Which of P, Q, G, T1 and T2 are needed: 7 electrons in 8 orbitals of V(OH)₃⁺

V(OH)₃⁺, trigonal planar at the metal. We keep 7 electrons in 8 localized ROHF/def2-SVP orbitals of the doublet, and freeze the other 42. Filled in the mean field: 1 = sp(O2), 2 = p(O2), 3 = pz(O6). Half filled: 4 = d(V). Empty: 5 = dxy(V), 6 = dyz(V), 7 = outer π(V–O2), 8 = outer sp(O2). Outer orbitals lie beyond the valence shells.

H = Σ h_pq E_pq + ½ Σ (pq|rs)(E_pq E_rs − δ_qr E_ps), where E_pq = a_p†a_q + b_p†b_q, and a and b annihilate up and down electrons. Our bounds are for this finite model, defined by these rounded integrals, with h_pq = h_qp, (pq|rs) = (qp|rs) = (rs|pq) and all others zero. Repulsion integrals under 15 were replaced by their mean field. All energies are in millihartree.
h11 = −3780, h22 = −3363, h33 = −2486, h44 = −2671, h55 = −2668, h66 = −2669, h77 = −1995, h88 = −1971, h13 = −1, h14 = 3, h15 = −84, h16 = −129, h18 = 496, h23 = 19, h25 = 68, h26 = −47, h27 = 525, h36 = 7, h37 = −19, h38 = 16, h56 = −41, h57 = −54, h58 = 58, h67 = −7, h68 = 114, h78 = 6
(11|11) = 843, (11|22) = 659, (11|33) = 179, (11|44) = 286, (11|55) = 286, (11|66) = 315, (11|77) = 595, (11|88) = 675, (22|22) = 688, (22|33) = 189, (22|44) = 300, (22|55) = 300, (22|66) = 319, (22|77) = 603, (22|88) = 544, (33|33) = 688, (33|44) = 300, (33|55) = 326, (33|66) = 293, (33|77) = 191, (33|88) = 181, (44|44) = 742, (44|55) = 657, (44|66) = 657, (44|77) = 288, (44|88) = 276, (55|55) = 656, (55|66) = 604, (55|77) = 288, (55|88) = 274, (66|66) = 656, (66|77) = 304, (66|88) = 296, (77|77) = 560, (77|88) = 509, (88|88) = 583
(12|12) = 84, (16|16) = 27, (17|17) = 37, (18|18) = 149, (27|27) = 137, (28|28) = 24, (45|45) = 20, (46|46) = 20, (56|56) = 26, (68|68) = 20, (78|78) = 51
(11|15) = 51, (11|16) = 97, (11|18) = −206, (11|25) = −31, (11|26) = 16, (11|27) = −186, (11|56) = 21, (11|57) = 20, (11|58) = −40, (11|68) = −77, (22|15) = 31, (22|16) = 59, (22|18) = −145, (22|25) = −28, (22|26) = 15, (22|27) = −170, (22|57) = 21, (22|58) = −28, (22|68) = −53, (33|16) = −17, (33|36) = −31, (33|37) = 19, (33|38) = −16, (44|15) = −28, (44|16) = −54, (44|18) = −15, (44|25) = 22, (44|27) = −23, (44|36) = 25, (44|48) = −18, (44|57) = −19, (44|58) = 23, (44|68) = 43, (55|15) = −28, (55|16) = −46, (55|18) = −17, (55|25) = 23, (55|27) = −23, (55|36) = 19, (55|48) = −16, (55|57) = −19, (55|58) = 22, (55|68) = 36, (66|15) = −22, (66|16) = −48, (66|18) = −26, (66|25) = 18, (66|27) = −32, (66|36) = 26, (66|48) = −16, (66|57) = −15, (66|58) = 17, (66|68) = 38, (77|15) = 27, (77|16) = 53, (77|18) = −133, (77|25) = −23, (77|27) = −145, (77|57) = 18, (77|58) = −25, (77|68) = −48, (88|15) = 36, (88|16) = 70, (88|18) = −143, (88|25) = −23, (88|27) = −133, (88|56) = 16, (88|58) = −30, (88|68) = −57
(12|17) = −39, (12|28) = −15, (12|78) = 59, (15|18) = −22, (15|27) = −17, (16|18) = −42, (16|27) = −32, (16|68) = −19, (17|28) = 27, (17|78) = −25, (18|27) = 107, (18|58) = 19, (18|68) = 36, (27|68) = 28

We want the energy E of the lowest doublet to within 1. In which order should the standard conditions be added, and which make others redundant? The variational 2-RDM (two-electron reduced density matrix) lower bound, or bootstrap, is a semidefinite program. Its unknowns are the one- and two-body moments (expectation values), and it minimizes ⟨H⟩ under conditions that the true state meets. The moments that it finds, the minimizer, need not be those of any state. They can be taken real, and averaged over spin rotations. For an open shell, averaging over rotations makes the program smaller but the bound weaker. They obey the sum rules ⟨N⟩ = 7, ⟨E_pq N⟩ = 7⟨E_pq⟩ and ⟨S²⟩ = ¾. The usual conditions are ⟨O†O⟩ ≥ 0 for every O that removes two electrons (the P condition), adds two (Q) or moves one (G), and each splits into a singlet and a triplet block by the spin of O. We start with Q alone. We leave aside doublet T2, which is by far the largest block. At each step we try several further conditions, and keep the cheapest that meets the target, or else the cheapest that gains at least two thirds as much as the best.

For orbital 1, say, α1 = a1†a1, β1 = b1†b1, α1′ = 1 − α1, n1 = E11, m1 = 2 − n1, q1 = n1 − 1, S1 is its spin, and z1, s1 and d1 project on zero, single and double occupation. A configuration lists the number of electrons in each orbital. The upper bound comes from a truncated configuration-interaction (CI) trial state, here CISDT (up to three electrons moved from 22210000), at −14028.916. Its main configurations, with their weights rounded down, are 22210000 98.9%, 11210011 0.36%, 20210020 0.26%, 02210002 0.21%, 11210110 0.07%, 02210101 0.06%. We build several such states with the help of full CI, which is affordable here, and pick one with a small error. Full CI also guides the search, by showing how much is left to gain. Numbers are computed in floating point unless they are called proved. Proved bounds are rounded outwards. Unproved energies and gains can be off by 1 in their last digit, as we round them so that they add up. Working uses the printed numbers, an expectation value given without working uses the unrounded moments, and a 0 may be a small number rounded.

Step 1. Q alone gives −20660.998, which leaves a gap of 6632.082. We show a few of the moments, rounded, in units of 10⁻³. We mostly pick ones that differ a lot from the trial state's, or that a test below depends on.
moment | meaning | trial state | minimizer
n7n8 | electrons in outer π(V–O2) times electrons in outer sp(O2) | 4 | −3990
q4n8 | excess electrons in d(V) times electrons in outer sp(O2) | 0 | 14618
S5·S8 | spin correlation of dxy(V) and outer sp(O2) | 0 | −3246
S7·S8 | spin correlation of outer π(V–O2) and outer sp(O2) | −1 | −2
E81 | an electron from sp(O2) to outer sp(O2) | 2 | 1323
E86 | an electron from dyz(V) to outer sp(O2) | −4 | 466
E54n8 | an electron from d(V) to dxy(V), times electrons in outer sp(O2) | 0 | −4632
Against the trial state, the minimizer changes the terms of H that move no electrons by −4311.76. Among the others, it saves most on moving an electron from sp(O2) to outer sp(O2) (−737.21), then an electron from dyz(V) to outer sp(O2) (−689.74), then an electron from sp(O2) to dyz(V) (−332.12).

To find the numbered tests, we scan thousands of simple inequalities at the minimizer, and pick a few that it breaks, favouring short ones with a large estimated gain.

(1) This tests the amplitude for moving an electron from d(V) to dxy(V) with the G operators u = b4†a8 and v = b5†a8.
⟨u†u⟩ = ⟨β4′α8⟩ = ⟨α8 − β4α8⟩ = −988 − 2307 = −3295, which is already impossible
⟨v†v⟩ = ⟨β5′α8⟩ = ⟨α8 − β5α8⟩ = −988 − 927 = −1915, which is already impossible
⟨u†v⟩ = ⟨−b5†b4α8⟩ = 1879
For O = u − v, ⟨O†O⟩ = −3295 + (−1915) − 2(1879) = −8968, which is impossible. The trial state gives 6.5.

(2) This tests a diagonal element of P on outer π(V–O2) and outer sp(O2), with u = a7b8.
⟨u†u⟩ = ⟨α7β8⟩ = −997, which is impossible. The trial state gives 1.3.

Erdahl's T1 condition is ⟨O†O + OO†⟩ ≥ 0 for any sum O of products of three annihilators. The three-body terms cancel. T2 is like T1, but for products of a creator followed by two annihilators. Doublet or quartet limits O to that spin.
A condition's cost is its number of Lagrange multipliers: one for an equation or inequality, and r(r + 1)/2 for each spin block with r rows, which makes 6304 for P, Q and G. Its least eigenvalue is that of its matrix at the current minimizer, in the moments' units, with a row for each distinct product of operators. Its gain is the rise in the bound when we add it and solve again.
condition | cost | least eigenvalue | gain
singlet P | 666 | −3478 | 3507.832
triplet P | 406 | −1796 | 3913.810
singlet G | 2080 | −12816 | 5955.737
triplet G | 2080 | −6272 | 4701.248
doublet T1 | 14196 | −3487 | 5575.457
quartet T1 | 1596 | −1800 | 3458.176
quartet T2 | 25200 | −7720 | 5680.982
We keep singlet G, and the gap falls to 676.345.

Step 2.
moment | meaning | trial state | minimizer
d7 | outer π(V–O2) doubly occupied | 3 | 354
n5 | electrons in dxy(V) | 1 | 761
n6 | electrons in dyz(V) | 2 | 766
n8 | electrons in outer sp(O2) | 9 | −399
E81² | a pair from sp(O2) to outer sp(O2) | −91 | −293

(3) This tests a diagonal element of G on outer sp(O2), with u = α8.
⟨u†u⟩ = ⟨α8⟩ = −200, which is impossible. The trial state gives 4.4.

(4) The spin of outer π(V–O2) can't pair fully with p(O2) and outer sp(O2) at once. They have spin j ≤ 1, and its product with a spin ½ is at least −(j + 1)/2. So S7·(S2 + S8) ≥ −s7.
⟨s7 + S2·S7 + S7·S8⟩ = −1102 + (−21) + (−273) = −1396, which is impossible. The trial state gives 0.4.

condition | cost | least eigenvalue | gain
singlet P | 666 | −242 | 372.795
triplet P | 406 | −228 | 648.359
triplet G | 2080 | −766 | 650.989
doublet T1 | 14196 | −244 | 645.928
quartet T1 | 1596 | −221 | 628.732
quartet T2 | 25200 | −844 | 666.221
We keep triplet P, and the gap falls to 27.986.

Step 3.
moment | meaning | trial state | minimizer
n5 | electrons in dxy(V) | 1 | 177
q4 | excess electrons in d(V) | 0 | −301
s4 | d(V) singly occupied | 1000 | 902
q4n8 | excess electrons in d(V) times electrons in outer sp(O2) | 0 | −13
E81² | a pair from sp(O2) to outer sp(O2) | −91 | −177

(5) This tests a diagonal element of P on d(V), with u = a4b4.
⟨u†u⟩ = ⟨α4β4⟩ = −101, which is impossible. The trial state gives 0.

(6) X = α4 + β4 + β8 − β1′ takes integer values, so X(X − 1) ≥ 0.
⟨½X(X − 1)⟩ = ⟨β1′ − β1′α4 − β1′β4 − β1′β8 + α4β4 + α4β8 + β4β8⟩ = 9 − 4 − 5 − 8 + (−101) + 1 + 1 = −107, which is impossible. The trial state gives 0.2.

condition | cost | least eigenvalue | gain
singlet P | 666 | −413 | 22.420
triplet G | 2080 | −107 | 15.518
doublet T1 | 14196 | −413 | 23.041
quartet T1 | 1596 | −8.1 | 5.705
quartet T2 | 25200 | −188 | 20.235
The last addition has cut the gain of quartet T1 from 628.732 to 5.705. We keep singlet P, and the gap falls to 5.566.

Step 4. The unit is now 10⁻⁴.
moment | meaning | trial state | minimizer
d7 | outer π(V–O2) doubly occupied | 28 | 66
q4 | excess electrons in d(V) | 0 | −55
s4 | d(V) singly occupied | 10000 | 9944
m1n7 | holes in sp(O2) times electrons in outer π(V–O2) | 53 | 114
E72² | a pair from p(O2) to outer π(V–O2) | −1018 | −1539
Against the trial state, the minimizer changes the terms of H that move no electrons by +7.38. Among the others, it saves most on moving a pair from p(O2) to outer π(V–O2) (−7.13), then a pair from sp(O2) to outer sp(O2) (−5.67).

(7) An odd number of electrons in sp(O2), p(O2) and outer π(V–O2) leaves a net spin. With Y = m1 + m2 − n7 − 1 and T = S1 + S2 + S7, Y + 2Tz is odd, so its square is at least 1, and averaging over rotations gives 3Y² + 4T² ≥ 3.
⟨Y²⟩ = ⟨1 − m1 − m2 + 3 n7 + 2 z1 + 2 z2 + 2 d7 + 2 m1m2 − 2 m1n7 − 2 m2n7⟩ = 10000 − 126 − 135 + 3(124) + 2(71) + 2(63) + 2(66) + 2(55) − 2(114) − 2(204) = 9985
⟨T²⟩ = ⟨¾ s1 + ¾ s2 + ¾ s7 + 2 S1·S2 + 2 S1·S7 + 2 S2·S7⟩ = ¾(−15) + ¾(10) + ¾(−7) + 2(−30) + 2(12) + 2(−33) = −111
⟨3Y² + 4T² − 3⟩ = 3(9985) + 4(−111) − 30000 = −489, which is impossible. The trial state gives 0.8.

(8) This tests the spins and occupations of d(V), outer π(V–O2) and outer sp(O2) with the T2 operators u = b7†b4a7 and v = b8†b4a8, writing (u,v) for ⟨u†v + vu†⟩.
(u,u) = ⟨β4α7β7′ + β4′α7′β7⟩ = ⟨β7 + β4α7 − β4β7 − α7β7⟩ = 62 + 19 − 39 − 66 = −24, which is already impossible
(v,v) = ⟨β4α8β8′ + β4′α8′β8⟩ = ⟨β8 + β4α8 − β4β8 − α8β8⟩ = 49 + 13 − 26 − 44 = −8, which is already impossible
(u,v) = ⟨−a7†b8†b7a8⟩ = −20
For O = u + v, (O,O) = −24 + (−8) + 2(−20) = −72, which is impossible. The trial state gives 29.4.

condition | cost | least eigenvalue | gain
triplet G | 2080 | −62 | 3.386
doublet T1 | 14196 | −44 | 2.814
quartet T1 | 1596 | −23 | 2.475
quartet T2 | 25200 | −63 | 4.617
We keep quartet T2, and the gap falls to 0.949.

That meets the target. Have later blocks made earlier ones redundant? We try without each, as long as one of P, Q and G stays whole to keep the moments bounded.
without | cost saved | gap
singlet Q | 666 | 14.458
triplet Q | 406 | 0.955
singlet G | 2080 | 53.143
triplet P | 406 | 1.608
singlet P | 666 | 7.751
quartet T2 | 25200 | 5.566
We drop triplet Q, the most costly that the target can spare.

without | cost saved | gap
singlet Q | 666 | 14.464
singlet G | 2080 | 237.585
quartet T2 | 25200 | 14.910
The target needs each of these.

T2′ extends T2 by letting each of its two squares add its own single annihilators, on any of the same orbitals, to O.
We are left with singlet Q, singlet G, triplet P, singlet P and quartet T2, which cost 29018 and leave 0.955. For comparison, P, Q and G leave 2.180, and all nine blocks leave 0.489. Adding all of T2′ to those, at a cost of 164856, would leave 0.216.

For the member of the multiplet with Sz = S, which S₊ annihilates, instead of the average over rotations, P, Q and G alone would cost 18200 and leave an energy gap of 1.835.

For the conditions that we kept, the Lagrange multipliers write H as a constant plus terms with nonnegative expectation values (a sum-of-squares certificate, too long to print). Rounding them and the trial state, checking in exact arithmetic and rounding the result outwards proves −14029.871 ≤ E ≤ −14028.915.
Evaluating the certificate in the trial state shows where the remaining gap is, rounded so as to add up: 0.095 in singlet Q, 0.492 in singlet G, 0.086 in triplet P, 0.079 in singlet P and 0.203 in quartet T2. Full CI gives −14029.087, so 0.171 of the gap is the trial state's own error.